BH⁵⁺ at a bond length of 0.5, 4pπ state: a lower bound for an excited state, by cutting at its nodes

An electron moves around two fixed nuclei on the z axis: A, of charge 5, at z = −0.25, and B, of charge 1, at z = 0.25. The boron nucleus is A, not B. The electron's distances are a from A and b from B. In atomic units, without the constant Coulomb energy between A and B,
  H = −∇²/2 + V, with V = −5/a − 1/b.
Use the prolate spheroidal coordinates λ = 2(a + b) and μ = 2(a − b), and let p = λ² − μ², so that λ ≥ 1, −1 ≤ μ ≤ 1 and V = 16μ/p − 24λ/p. The eigenfunctions with angular momentum 1 about the axis can be taken to be (x + iy) times a function of λ times a function of μ. E is the energy of the one with two nodes in λ and no nodes in μ, named here by its united-atom limit. Numerically, E ≈ −1.09487 (computed). The task is to prove E ≥ −1.0955 without a basis set.

With the factor x + iy taken out, 0.125p(H + 1.0955) acts as the sum of
  L = −(λ² − 1)∂²/∂λ² − 4λ∂/∂λ + 0.1369375λ² − 3λ and
  M = −(1 − μ²)∂²/∂μ² + 4μ∂/∂μ + 2μ − 0.1369375μ².
Let F be L's eigenvalue with two nodes, and G be M's with no nodes. If −1.0955 is replaced by a higher energy, F + G falls, because p > 0, and it vanishes at E. So the claim is that F + G ≥ 0. Numerically F ≈ 0.23000 and G ≈ −0.22499, so the two lower bounds can afford to lose 0.00501 between them.

To bound an eigenvalue with n nodes, cut the range at any n points. Vanishing there is n conditions, so by the min–max principle the eigenvalue is at least the lowest of the pieces' own lowest eigenvalues, for functions that vanish at the cuts. Nothing is lost if the cuts are at the true nodes. By Barta's inequality, a piece's lowest eigenvalue is at least the infimum of w = Lφ/φ, or Mφ/φ, for any smooth φ that is positive inside it. Take φ to be exp(−S) times a factor that vanishes at the cuts, with separate coefficients in S on each piece. Each round works on one variable, and first tries moving its cuts, if any are free to move. If there are none, or that wins back too little of the loss, it adds a term instead. The terms to try are drawn at random from a short list, with some constants sized from the computed mean of λ on its outermost piece. They are judged by the total over the pieces, since moving the cuts can share out a gain. Optimized values are only computed. The losses come from the printed numbers, as does the final percentage, which is rounded up.

A hydrogen-like 4p orbital with this energy has its radial nodes at r ≈ 0.934 and 2.44. At that distance from the axis in the midplane, λ = √(1 + 16r²), so first cut at λ = 3.9 and 9.8. With only λ in S, some piece has no bound (computed), so include ln(λ) too.
On 1 ≤ λ ≤ 3.9, with φ = (3.9 − λ) exp(−αλ − β ln(λ)),
  w = −β(λ² − 1)/λ² + 4β + (4α − 3)λ + 0.1369375λ² − 2β(λ² − 1)/(λ(3.9 − λ)) − 2α(λ² − 1)/(3.9 − λ) + 4λ/(3.9 − λ) − (β/λ + α)²(λ² − 1).
The best choice is α ≈ 0.522 and β ≈ −0.039, for which inf w ≈ 0.45.
On 3.9 ≤ λ ≤ 9.8, with φ = (9.8 − λ)(λ − 3.9) exp(−αλ − β ln(λ)),
  w = −β(λ² − 1)/λ² + 4β + (4α − 3)λ + 0.1369375λ² + 2β(13.7 − 2λ)(λ² − 1)/(λ(9.8 − λ)(λ − 3.9)) − (2 + 54.8λ − 10λ²)/((9.8 − λ)(λ − 3.9)) + 2α(13.7 − 2λ)(λ² − 1)/((9.8 − λ)(λ − 3.9)) − (β/λ + α)²(λ² − 1).
The best choice is α ≈ 0.368 and β ≈ 0.045, for which inf w ≈ 0.21.
On λ ≥ 9.8, with φ = (λ − 9.8) exp(−αλ − β ln(λ)),
  w = −β(λ² − 1)/λ² + 4β + (4α − 3)λ + 0.1369375λ² + 2β(λ² − 1)/(λ(λ − 9.8)) + 2α(λ² − 1)/(λ − 9.8) − 4λ/(λ − 9.8) − (β/λ + α)²(λ² − 1).
The best choice is α ≈ 0.370 and β ≈ −1.31, for which inf w ≈ −1.01.

μ needs no cut.
On −1 ≤ μ ≤ 1, with φ = exp(−αμ),
  w = −α²(1 − μ²) + (2 − 4α)μ − 0.1369375μ².
The best choice is α ≈ 0.488, for which inf w ≈ −0.2438.

Round 1. The bounds lose 1.2 on F and 0.019 on G, so work on F. The lowest piece is λ ≥ 9.8. A piece's level rises as it shrinks, so adjust the cuts numerically, towards equal bounds. Rounded, the new cuts are at λ = 4.114 and 10.251, and inf w on the pieces is 0.104, 0.101 and 0.103.

Round 2. The bounds lose 0.13 on F and 0.019 on G, so work on F. An attempt to move the cuts gains little. The piece whose bound is furthest below its own computed level is λ ≥ 10.251, where the best S is about 0.37λ − 1.4 ln(λ), for which w is 7.60, 0.76, 0.29, 3.06 and 9.36 at λ = 11, 13, 18, 31 and 56. Try another term in S:
  term | inf w on each piece
  ln(1 + λ) | 0.143, 0.102, 0.596
  λ³ | 0.149, 0.103, 0.103
  1/λ | 0.139, 0.101, 0.599
  λ² | 0.151, 0.102, 0.103
On the unbounded piece, λ² or λ³ would send w to −∞, so neither is ever used there, and the last entry in such a row is just the old bound.
Keep ln(1 + λ), which has the highest total, so that S = αλ + β ln(λ) + γ ln(1 + λ).

Round 3. The bounds lose 0.13 on F and 0.019 on G, so work on F. The lowest piece is 4.114 ≤ λ ≤ 10.251. A piece's level rises as it shrinks, so adjust the cuts numerically, towards equal bounds. Rounded, the new cuts are at λ = 4.0639 and 10.1165, and inf w on the pieces is 0.2195, 0.2191 and 0.2194.

Round 4. The bounds lose 0.011 on F and 0.019 on G, so work on G. The best S is about 0.488μ, for which w is −0.199, −0.237, −0.238, −0.203 and −0.135 at μ = −0.9, −0.5, 0, 0.4 and 0.8. Try another term in S:
  term | inf w
  μ⁴ | −0.2420
  ln(2 − μ) | −0.2325
  μ⁶ | −0.2436
  ln(1 + μ²) | −0.2296
  ln(2 + μ) | −0.2347
Keep ln(1 + μ²), so that S = αμ + β ln(1 + μ²).

Round 5. The bounds lose 0.011 on F and 0.0046 on G, so work on F. An attempt to move the cuts gains little. The piece whose bound is furthest below its own computed level is λ ≥ 10.1165, where the best S is about 0.35788λ − 12.115 ln(λ) + 11.6 ln(1 + λ), for which w is 0.585, 0.220, 0.225, 0.780 and 8.664 at λ = 11, 13, 18, 31 and 56. Try another term in S:
  term | inf w on each piece
  1/(1 + λ) | 0.2253, 0.2194, 0.2338
  λ² | 0.2285, 0.2194, 0.2194
  1/λ | 0.2240, 0.2194, 0.2347
Keep 1/(1 + λ), which has the highest total, so that S = αλ + β ln(λ) + γ ln(1 + λ) + δ/(1 + λ).

Round 6. The bounds lose 0.011 on F and 0.0046 on G, so work on F. The lowest piece is 4.0639 ≤ λ ≤ 10.1165. A piece's level rises as it shrinks, so adjust the cuts numerically, towards equal bounds. Rounded, the new cuts are at λ = 4.0636 and 10.1136, and inf w on the pieces is 0.2258, 0.2261 and 0.2257.

Round 7. The bounds lose 0.0043 on F and 0.0046 on G, so work on G. The best S is about 0.49623μ + 0.0104 ln(1 + μ²), for which w is −0.2064, −0.2295, −0.2254, −0.2293 and −0.1994 at μ = −0.9, −0.5, 0, 0.4 and 0.8. Try another term in S:
  term | inf w
  μ⁴ | −0.22702
  μ² | −0.22603
  μ⁶ | −0.22870
Keep μ², so that S = αμ + β ln(1 + μ²) + γμ².

Round 8. The bounds lose 0.0043 on F and 0.0010 on G, so work on F. An attempt to move the cuts gains little. The piece whose bound is furthest below its own computed level is λ ≥ 10.1136, where the best S is about 0.3700477λ − 63.7349 ln(λ) + 62.61 ln(1 + λ) − 61.7/(1 + λ), for which w is 0.3402, 0.2259, 0.2264, 0.3515 and 1.1703 at λ = 11, 13, 18, 31 and 56. Try another term in S:
  term | inf w on each piece
  1/λ | set aside, as the coefficients grow too large
  ln(20 + λ) | 0.2299, 0.2261, 0.2315
  λ³ | 0.2303, 0.2261, 0.2257
  λ² | 0.2300, 0.2261, 0.2257
Keep ln(20 + λ), which has the highest total of the rest, so that S = αλ + β ln(λ) + γ ln(1 + λ) + δ/(1 + λ) + η ln(20 + λ).

Round 9. The bounds lose 0.0039 on F and 0.0010 on G, so work on F. The lowest piece is 4.0636 ≤ λ ≤ 10.1136. A piece's level rises as it shrinks, so adjust the cuts numerically, towards equal bounds. Rounded, the new cuts are at λ = 4.06385 and 10.11288, and inf w on the pieces is 0.22953, 0.22954 and 0.22953.

The bounds are now about 0.22953 and −0.22603, whose sum is safely positive. So it is enough to prove F ≥ 0.228 and G ≥ −0.228. On each piece, try subsets of the terms, and keep the fewest that leave room for rounding. Round their coefficients one at a time, optimizing the rest again. With these rounded coefficients, each piece's inequality is one for a polynomial on an interval, and is proved by Bernstein subdivision:
  1 ≤ λ ≤ 4.06385: φ = (4.06385 − λ) exp(−S) with S = 1.578λ + 0.328 ln(λ) + 0.95 ln(1 + λ) + 2/(1 + λ) − 30 ln(20 + λ) gives w ≥ 0.228
  4.06385 ≤ λ ≤ 10.11288: φ = (10.11288 − λ)(λ − 4.06385) exp(−S) with S = 0.37λ − 0.054 ln(1 + λ) + 0.02/(1 + λ) gives w ≥ 0.228
  λ ≥ 10.11288: φ = (λ − 10.11288) exp(−S) with S = 0.3619λ − 123.946 ln(λ) + 120.7 ln(1 + λ) − 140/(1 + λ) + 3 ln(20 + λ) gives w ≥ 0.228
  −1 ≤ μ ≤ 1: φ = exp(−S) with S = 0.496μ + 0.002 ln(1 + μ²) + 0.008μ² gives w ≥ −0.228
Hence F + G ≥ 0, and E ≥ −1.0955, which is within 0.058% of the computed E.